A sum of squares for the XY model on a trigonal bipyramid

Each site has a spin ½ with Pauli matrices X, Y, Z, and a string is a product of these. Enclose the lowest eigenvalue E₀ of
  H = −3X₁X₂ − 3X₁X₃ − 3X₁X₄ − 3X₁X₅ − 3X₂X₃ − 3X₂X₄ − 3X₂X₅ − 3X₃X₄ − 3X₃X₅ − 2Y₁Y₂ − 2Y₁Y₃ − 2Y₁Y₄ − 2Y₁Y₅ − 2Y₂Y₃ − 2Y₂Y₄ − 2Y₂Y₅ − 2Y₃Y₄ − 2Y₃Y₅

Bounds are rounded outwards (lower ones down, upper ones up). Unless stated otherwise, percentages come from the rounded numbers as printed.

Giving each term its own lowest eigenvalue, E₀ ≥ −45. The aim is to write the energy as a constant plus squares A†A, whose means cannot be negative. H is unchanged by the site permutations (1 2 3), (1 2) and (4 5). Average the ground state over the group that these generate, and write ≃ between operators that then have equal means. Then H ≃ −9X₁X₂ − 18X₁X₄ − 6Y₁Y₂ − 12Y₁Y₄. In A†A, two strings with real coefficients leave a cross term only if they commute, and a relative factor i reverses that. Take
  A₁ = 2X₂X₄ + X₂X₅ − 2X₃X₅ − 6Y₁Y₄ + 2Y₂Y₄ + Y₃Y₅ − iZ₁Y₂X₄ − 6iY₁X₂Z₄
    A₁†A₁ = 87 + 4X₄X₅ − 8X₂X₃X₄X₅ − 8Z₂Z₄ + 4X₂Y₃X₄Y₅ + 4Z₁Z₂ − 24Y₁Y₄ − 4X₂X₃ − 12Y₁X₂Y₄X₅ + 2Z₁Z₂X₄X₅ + 24Y₁X₃Y₄X₅ − 8Y₂X₃Y₄X₅ + 4Z₃Z₅ − 24Y₁Y₂ − 12Y₁Y₃Y₄Y₅ − 72X₂X₄ + 4Y₂Y₃Y₄Y₅ − 4Z₁Z₄ ≃ 87 + 4X₄X₅ − 8X₁X₂X₄X₅ − 8Z₁Z₄ + 8Y₁X₂Y₄X₅ + 4Z₁Z₂ − 24Y₁Y₄ − 4X₁X₂ + 2Z₁Z₂X₄X₅ − 24Y₁Y₂ − 8Y₁Y₂Y₄Y₅ − 72X₁X₄
  A₂ = 7 − 3X₁X₂ − 2X₁X₄ + X₂X₄ − 2X₂X₅ − Y₁Y₂ − 2Y₁Y₅ − 2Y₂Y₄ − iZ₁Y₂X₄
    A₂†A₂ = 77 − 46X₁X₂ − 36X₁X₄ + 26X₂X₄ − 28X₂X₅ − 10Y₁Y₂ − 28Y₁Y₅ − 28Y₂Y₄ + 12X₁X₅ − 4Z₁Z₂ + 8X₁X₂X₄X₅ − 4X₄X₅ − 4Y₁X₂X₄Y₅ + 4Z₂Z₄ − 4Z₁Z₂X₄X₅ + 4Y₂Y₅ + 4Y₁Y₄ + 8Y₁Y₂Y₄Y₅ − 4X₁Y₂X₄Y₅ + 4Z₁Z₄ ≃ 77 − 46X₁X₂ − 26X₁X₄ − 10Y₁Y₂ − 48Y₁Y₄ − 4Z₁Z₂ + 8X₁X₂X₄X₅ − 4X₄X₅ − 8Y₁X₂Y₄X₅ + 8Z₁Z₄ − 4Z₁Z₂X₄X₅ + 8Y₁Y₂Y₄Y₅
Let W = A₁†A₁ + A₂†A₂, and compare it with the energy term by term:
operator | coefficient in W | in 6H
X₁X₂ | −4 − 46 = −50 | −54
X₁X₄ | −72 − 26 = −98 | −108
Y₁Y₂ | −24 − 10 = −34 | −36
Y₁Y₄ | −24 − 48 = −72 | −72
X₄X₅ | 4 − 4 = 0 | 0
X₁X₂X₄X₅ | −8 + 8 = 0 | 0
Z₁Z₄ | −8 + 8 = 0 | 0
Y₁X₂Y₄X₅ | 8 − 8 = 0 | 0
Z₁Z₂ | 4 − 4 = 0 | 0
Z₁Z₂X₄X₅ | 2 − 4 = −2 | 0
Y₁Y₂Y₄Y₅ | −8 + 8 = 0 | 0
1 | 87 + 77 = 164 | 0
So 6H ≃ W − 164 − 4X₁X₂ − 10X₁X₄ − 2Y₁Y₂ + 2Z₁Z₂X₄X₅. As ⟨W⟩ ≥ 0 and no string's mean exceeds 1 in size, E₀ ≥ (−164 − 4 − 10 − 2 − 2)/6 = −91/3 ≥ −30.3334.

For an upper bound, take these blocks side by side (unnormalized, with Z = 1 on ↑):
  5|↑↑⟩ − 6|↑↓⟩ − 6|↓↑⟩ + 5|↓↓⟩ on sites 1 and 5, with ⟨X₁⟩ = ⟨X₅⟩ = −60/61, ⟨Y₁⟩ = ⟨Y₅⟩ = 0, ⟨X₁X₅⟩ = 1, ⟨Y₁Y₅⟩ = 11/61
  3|↑↑↑⟩ − 4|↑↑↓⟩ − 4|↑↓↑⟩ + 4|↑↓↓⟩ − 4|↓↑↑⟩ + 4|↓↑↓⟩ + 4|↓↓↑⟩ − 3|↓↓↓⟩ on sites 2, 3 and 4, with ⟨X₂⟩ = ⟨X₃⟩ = ⟨X₄⟩ = −56/57, ⟨Y₂⟩ = ⟨Y₃⟩ = ⟨Y₄⟩ = 0, ⟨X₂X₃⟩ = ⟨X₂X₄⟩ = ⟨X₃X₄⟩ = 56/57, ⟨Y₂Y₃⟩ = ⟨Y₂Y₄⟩ = ⟨Y₃Y₄⟩ = 8/57
A term's mean is the product of its parts' means in the blocks. This gives ⟨H⟩ = −3·(−60/61)·(−56/57) − 3·(−60/61)·(−56/57) − 3·(−60/61)·(−56/57) − 3 − 3·(56/57) − 3·(56/57) − 3·(−56/57)·(−60/61) − 3·(56/57) − 3·(−56/57)·(−60/61) − 2·(11/61) − 2·(8/57) − 2·(8/57) − 2·(8/57) ≤ −27.5401.

Hence −30.3334 ≤ E₀ ≤ −27.5401, a gap of 10% of the trial energy's depth below the spectrum's mean (at 0). Numerically (uncertified) E₀ ≈ −28.7726, so the lower bound has 56% of the slack. Of the unrounded lower bound's slack in the ground state, in shares rounded to add up, the squares in turn hold 33%, 17%, and the leftover terms 50%.